Young-diagram inequalities for an SU(3) strip with three sites, one square and one pendant site per cell

For each n ∈ ℤ, the sites aₙ, bₙ and cₙ have three states (colours), P swaps two sites, and

H = Σₙ [P(aₙ, bₙ) + P(aₙ, bₙ₊₁) + P(bₙ, aₙ₊₁) + P(bₙ, cₙ)].

Bound the ground-state energy per cell, e, in exact rationals.

Bounds are rounded outwards (lower ones down, upper ones up), but values after ≈ are rounded to the nearest. The gap and percentages come from the printed bounds, and the one after “at most” is rounded up.

Averaged over n, let x = ⟨P(aₙ, bₙ)⟩, y = ⟨P(aₙ, bₙ₊₁) + P(bₙ, aₙ₊₁)⟩/2 and z = ⟨P(bₙ, cₙ)⟩, so that e = x + 2y + z. A block here is two groups of sites, with one coupling inside each and one between them. The sum P(A) of all swaps in a group equals Σ(column − row) over the boxes of its Young diagram, which has at most three rows and is written by row lengths. The swaps across are P(A; B) = P(A ∪ B) − P(A) − P(B), and α⊗β → γ gives the diagrams of A, B and A ∪ B. A block's lowest level, averaged over its images under the lattice's symmetries, is a linear inequality on the means, and a linear program combines these.

Single bonds give x ≥ −1, y ≥ −1 and z ≥ −1, so e ≥ −1 − 2 − 1 = −4. Such blocks of three gain nothing in x, y and z alone.

Blocks of four sites:
- P(a₁, a₂; b₁, b₂) is least for [11]⊗[2] → [211], at −2 + 1 − 1 = −2, tied with [2]⊗[11] → [211] and [2]⊗[2] → [22], so x + y ≥ −1 (the last optimum had −2).
- P(a₁, c₂, a₃; b₂) is least for [21]⊗[1] → [211], at −2 − 0 = −2, so 2y + z ≥ −2 (was −3).
Then e = (x + y) + (1/2)(2y + z) + (1/2)z ≥ −1 − 1 − 1/2 = −5/2 = −2.5. An optimal point is x = −1/2, y = −1/2, z = −1.

Blocks of five sites:
- P(a₁, a₂, c₂, a₃; b₂) is least for [22]⊗[1] → [221], at −2 − 0 = −2, tied with [31]⊗[1] → [311], so x + 2y + z ≥ −2 (was −5/2).
Then e = (x + 2y + z) ≥ −2. An optimal point is x = −1, y = 0, z = −1. Such blocks of six gain nothing in x, y and z alone.

All two-group blocks of up to six among nine consecutive sites (ordered a₁, b₁, c₁, a₂, …), with 18 unknowns, stay at −2.

From above, take products of antisymmetrized blocks. A swap is −1 inside one, and between blocks its mean is the chance of equal colours. Periods of 1, 2, 3 and 4 cells were searched.
- Single sites, repeated every cell: give colour 1 to a₁, c₁ and colour 2 to b₁. Then x = 0, y = 0 and z = 0, so e ≤ 0.
- Pairs, repeated every cell: antisymmetrize b₁c₁ in colours {1, 2}; give colour 3 to a₁. Then x = 0, y = 0 and z = −1, so e ≤ −1.
- Up to three sites, repeated every cell: antisymmetrize a₁b₁c₁ in a singlet. Then x = −1, y = 1/3 and z = −1, so e ≤ −4/3 ≈ −1.3333.

Numerically, weighted clusters of 9 sites certify e ≥ −2.00001 (0.9 s for the best cluster tried), and a matrix-product state of bond dimension 32 certifies e ≤ −1.896 (2 s). The gap between the rational bounds −2 and −4/3 is 0.667, about 21% of the best upper bound's depth below the infinite-temperature energy of 4/3. By the numerical bounds, the rational lower bound's own error is at most 16% of that gap.

The matrix-product state has x = −0.461, y = −0.233 and z = −0.970 (uncertified).

With coupling J on the z bonds, e = x + 2y + Jz. The inequalities above give:

J | optimal x, y, z | e ≥
0 to 1 | 0, −1, 0 | −2
1 to 4 | −1, 0, −1 | −1 − J